Testing the pair occupations of four fermion modes

Let pᵢ = ⟨nᵢ⟩ and pᵢⱼ = ⟨nᵢnⱼ⟩, in percent. Does any state, with any mixture of particle numbers, have these values?
  (a) p₁ = 45, p₂ = 65, p₃ = 60, p₄ = 50, p₁₂ = 15, p₁₃ = 20, p₁₄ = 10, p₂₃ = 35, p₂₄ = 25, p₃₄ = 35
  (b) p₁ = 50, p₂ = 35, p₃ = 50, p₄ = 60, p₁₂ = 20, p₁₃ = 20, p₁₄ = 10, p₂₃ = 25, p₂₄ = 25, p₃₄ = 40
  (c) p₁ = 52, p₂ = 56, p₃ = 52, p₄ = 44, p₁₂ = 14, p₁₃ = 26, p₁₄ = 24, p₂₃ = 16, p₂₄ = 20, p₃₄ = 24
  (d) p₁ = 25, p₂ = 20, p₃ = 35, p₄ = 30, p₁₂ = 10, p₁₃ = 5, p₁₄ = 10, p₂₃ = 0, p₂₄ = 10, p₃₄ = 0

(a) A two-body density matrix must obey the N-representability conditions D, G and Q. Their diagonal parts say that a pair's four outcomes have nonnegative probabilities, pᵢⱼ, pᵢ − pᵢⱼ, pⱼ − pᵢⱼ and 100 − pᵢ − pⱼ + pᵢⱼ:
modes | both | first only | second only | neither
1 2 | 15 | 30 | 50 | 5
1 3 | 20 | 25 | 40 | 15
1 4 | 10 | 35 | 40 | 15
2 3 | 35 | 30 | 25 | 10
2 4 | 25 | 40 | 25 | 10
3 4 | 35 | 25 | 15 | 25
For three modes, the unknown ⟨nᵢnⱼnₖ⟩ cancels between opposite outcomes. All three agree with probability 100 − pᵢ − pⱼ − pₖ + pᵢⱼ + pᵢₖ + pⱼₖ (the T1 condition), and i alone differs with pᵢ − pᵢⱼ − pᵢₖ + pⱼₖ (T2):
modes | agree | each alone differs
1 2 3 | 0 | 45, 35, 20
1 2 4 | −10 | 45, 35, 30
1 3 4 | 10 | 50, 15, 25
2 3 4 | 20 | 40, 15, 25

The negative entry for modes 1, 2 and 4 rules them out. In another form, X = n₁ + n₂ + n₄ − 1 is a whole number, so X(X − 1)/2 ≥ 0. As n² = n, its mean in percent would be
  100 − p₁ − p₂ − p₄ + p₁₂ + p₁₄ + p₂₄ = 100 − 45 − 65 − 50 + 15 + 10 + 25 = −10,
so no state has these values.

(b) For pairs:
modes | both | first only | second only | neither
1 2 | 20 | 30 | 15 | 35
1 3 | 20 | 30 | 30 | 20
1 4 | 10 | 40 | 50 | 0
2 3 | 25 | 10 | 25 | 40
2 4 | 25 | 10 | 35 | 30
3 4 | 40 | 10 | 20 | 30
For triples:
modes | agree | each alone differs
1 2 3 | 30 | 35, 10, 25
1 2 4 | 10 | 45, 0, 45
1 3 4 | 10 | 60, 0, 30
2 3 4 | 45 | 25, 10, 20

All pass, and a mixture of occupations has these values: 20% 0001, 15% 0011, 15% 0111, 20% 1000, 10% 1010, 10% 1100, 10% 1111.

(c) For pairs:
modes | both | first only | second only | neither
1 2 | 14 | 38 | 42 | 6
1 3 | 26 | 26 | 26 | 22
1 4 | 24 | 28 | 20 | 28
2 3 | 16 | 40 | 36 | 8
2 4 | 20 | 36 | 24 | 20
3 4 | 24 | 28 | 20 | 28
For triples:
modes | agree | each alone differs
1 2 3 | −4 | 28, 52, 24
1 2 4 | 6 | 34, 46, 14
1 3 4 | 26 | 26, 26, 22
2 3 4 | 8 | 44, 32, 16

The negative entry for modes 1, 2 and 3 rules them out. In another form, X = n₁ + n₂ + n₃ − 1 is a whole number, so X(X − 1)/2 ≥ 0. Its mean in percent would be
  100 − p₁ − p₂ − p₃ + p₁₂ + p₁₃ + p₂₃ = 100 − 52 − 56 − 52 + 14 + 26 + 16 = −4,
so no state has these values.

(d) For pairs:
modes | both | first only | second only | neither
1 2 | 10 | 15 | 10 | 65
1 3 | 5 | 20 | 30 | 45
1 4 | 10 | 15 | 20 | 55
2 3 | 0 | 20 | 35 | 45
2 4 | 10 | 10 | 20 | 60
3 4 | 0 | 35 | 30 | 35
For triples:
modes | agree | each alone differs
1 2 3 | 35 | 10, 15, 40
1 2 4 | 55 | 15, 10, 20
1 3 4 | 25 | 10, 40, 25
2 3 4 | 25 | 10, 45, 20

All pass, and a mixture of occupations has these values: 15% 0000, 20% 0001, 30% 0010, 10% 0100, 10% 1000, 5% 1010, 10% 1101.